The monomer–dimer gas on a two-dimensional net with coordination 4 and 6

The infinite net has sites A, B, C and D in each cell (r₁,r₂). The bonds are A–B, A–C, A–C(−1,0), A–C(0,−1), A–D(0,−1), A–D(1,−1), B–D, B–D(1,0), B–D(1,−1), C–D and their translates, where a bare letter means cell 0. Dimers cover bonds, no two sharing a site, with activity z = 1. Bound the pressure p = lim (ln Z)/N per site.

Bounds are rounded outwards (lower ones down, upper ones up). Gaps and percentages come from the printed numbers.

By Heilmann–Lieb the matching polynomial's roots are real, with squares x ≤ 4(6 − 1) = 20. So p is the mean of g(x) = ½ ln(1 + x), whose derivatives alternate in sign. By Godsil, ⟨xᵏ⟩ counts closed walks of length 2k on the tree of self-avoiding paths.

From A or D, the paths of 1, 2, … steps number 6, 22, 90, 346, 1314, and the closed walks of 2, 4, … steps 6, 6² + 4×3 + 2×5 = 58, 6³ + 2×6×22 + 4×3² + 2×5² + 90 = 656, then 8034 and 103252.
From B or C, the paths of 1, 2, … steps number 4, 20, 74, 294, 1122, and the closed walks of 2, 4, … steps 4, 4² + 4×5 = 36, 4³ + 2×4×20 + 4×5² + 74 = 398, then 4832 and 61878.
With two rings of 3 bonds per cell, the mean first departs from that on the tree of all non-reversing paths at k = 3: 530 − 6×2/4 = 527.

For k = 0, 1, …, the moments mₖ = ⟨xᵏ⟩ begin 1, 5, 47, 527, 6433, 82565, 1095311, 14874277. The means of (20 − x)xᵏ begin 15, 53, 413, 4107, 46095, 555989.

A Gauss, Radau or Lobatto rule replaces the spectrum by a few weighted nodes with the same moments up to order K, fixing none, one or both ends of x's range as nodes. The others are the roots of a polynomial that is orthogonal under the weight which vanishes at those ends. The rule integrates a Hermite interpolant of g, whose remainder has one sign, so rules with a node at 0 give lower bounds and the others upper bounds.
K = 1: Lobatto gives (3/4) g(0) + (1/4) g(20), so p ≥ 0.380.
   Gauss gives g(5), so p ≤ 0.896.
K = 2: Radau gives (22/47) g(0) + (25/47) g(47/5), so p ≥ 0.622.
   Radau gives (225/247) g(53/15) + (22/247) g(20) ≈ 0.68842 + 0.13559, so p ≤ 0.825.
K = 3: Lobatto gives 0.4099 g(0) + 0.5572 g(413/53) + (213/6470) g(20) ≈ 0 + 0.6056 + 0.0501, so p ≥ 0.655.
   Gauss, from the roots of 11x² − 146x + 213, gives 0.6647 g((73 − √2986)/11) + 0.3353 g((73 + √2986)/11) ≈ 0.32623 + 0.42483, so p ≤ 0.752.
K = 4: Radau, from the roots of 213x² − 3698x + 12311, gives 0.3113 g(0) + 0.46116 g(4.491) + 0.22758 g(12.87) ≈ 0 + 0.3927 + 0.2992, so p ≥ 0.691.
   Radau, from the roots of 1693x² − 19858x + 23551, gives 0.60893 g(1.339) + 0.37845 g(10.39) + 0.012622 g(20) ≈ 0.2587 + 0.4603 + 0.0192, so p ≤ 0.739.
K = 5: Lobatto, from the roots of 23551x² − 373422x + 1084893, gives 0.2861 g(0) + 0.4420 g(3.831) + 0.2672 g(12.03) + 0.004692 g(20) ≈ 0 + 0.348 + 0.343 + 0.007, so p ≥ 0.698.
   Gauss, from the roots of 479x³ − 10156x² + 52105x − 35626, gives 0.48798 g(0.8054) + 0.34605 g(6.784) + 0.16597 g(13.61) ≈ 0.144 + 0.355 + 0.223, so p ≤ 0.722.
K = 6: Radau, from the roots of 35626x³ − 896567x² + 6326908x − 10811185, gives 0.2350 g(0) + 0.3719 g(2.516) + 0.2666 g(8.558) + 0.1265 g(14.09) ≈ 0 + 0.2338 + 0.3009 + 0.1717, so p ≥ 0.706.
   Radau, from the roots of 776074x³ − 15332353x² + 71255632x − 42108175, gives 0.45708 g(0.6897) + 0.34344 g(6.038) + 0.19774 g(13.03) + 0.0017416 g(20) ≈ 0.120 + 0.335 + 0.261 + 0.003, so p ≤ 0.719.

Gaps are relative to the last row's midpoint, p ≈ 0.712, and some odd K are skipped.
K | p ≥ | p ≤ | gap/p
6 | 0.706 | 0.719 | 1.8%
7 | 0.7079 | 0.7145 | 0.93%
8 | 0.7101 | 0.7137 | 0.51%
10 | 0.7111 | 0.7123 | 0.17%
12 | 0.71145 | 0.71179 | 0.048%
These rules and 12 exact moments took 1 s. The Mayer series begins 5/2 − 47/4 + 527/6 − 6433/8 ≈ −725.5, with growing terms. Over a range of z, K = 8 gives:
z | p ≥ | p ≤
1/4 | 0.338849 | 0.338897
1/2 | 0.50607 | 0.50665
1 | 0.7101 | 0.7137
2 | 0.943 | 0.957
4 | 1.196 | 1.233
10 | 1.550 | 1.637

The covered share of the sites is ρ = ⟨zx/(1 + zx)⟩. Its derivatives in x alternate too, and the rules without the top node are Padé approximants. These are the first few.
ρ ≤ 5z/(1 + 5z) ≤ 0.8334
ρ ≥ 25z/(5 + 47z) ≥ 0.4807
ρ ≤ (55z + 213z²)/(11 + 146z + 213z²) ≤ 0.7244
ρ ≥ (1065z + 8479z²)/(213 + 3698z + 12311z²) ≥ 0.5883
ρ ≤ (2395z + 28267z² + 35626z³)/(479 + 10156z + 52105z² + 35626z³) ≤ 0.6739
K = 12 gives 0.6411 ≤ ρ ≤ 0.6433. The Bethe approximation, which ignores rings, gives p ≈ 0.71264, and that lies 0.12% of p above the upper bound.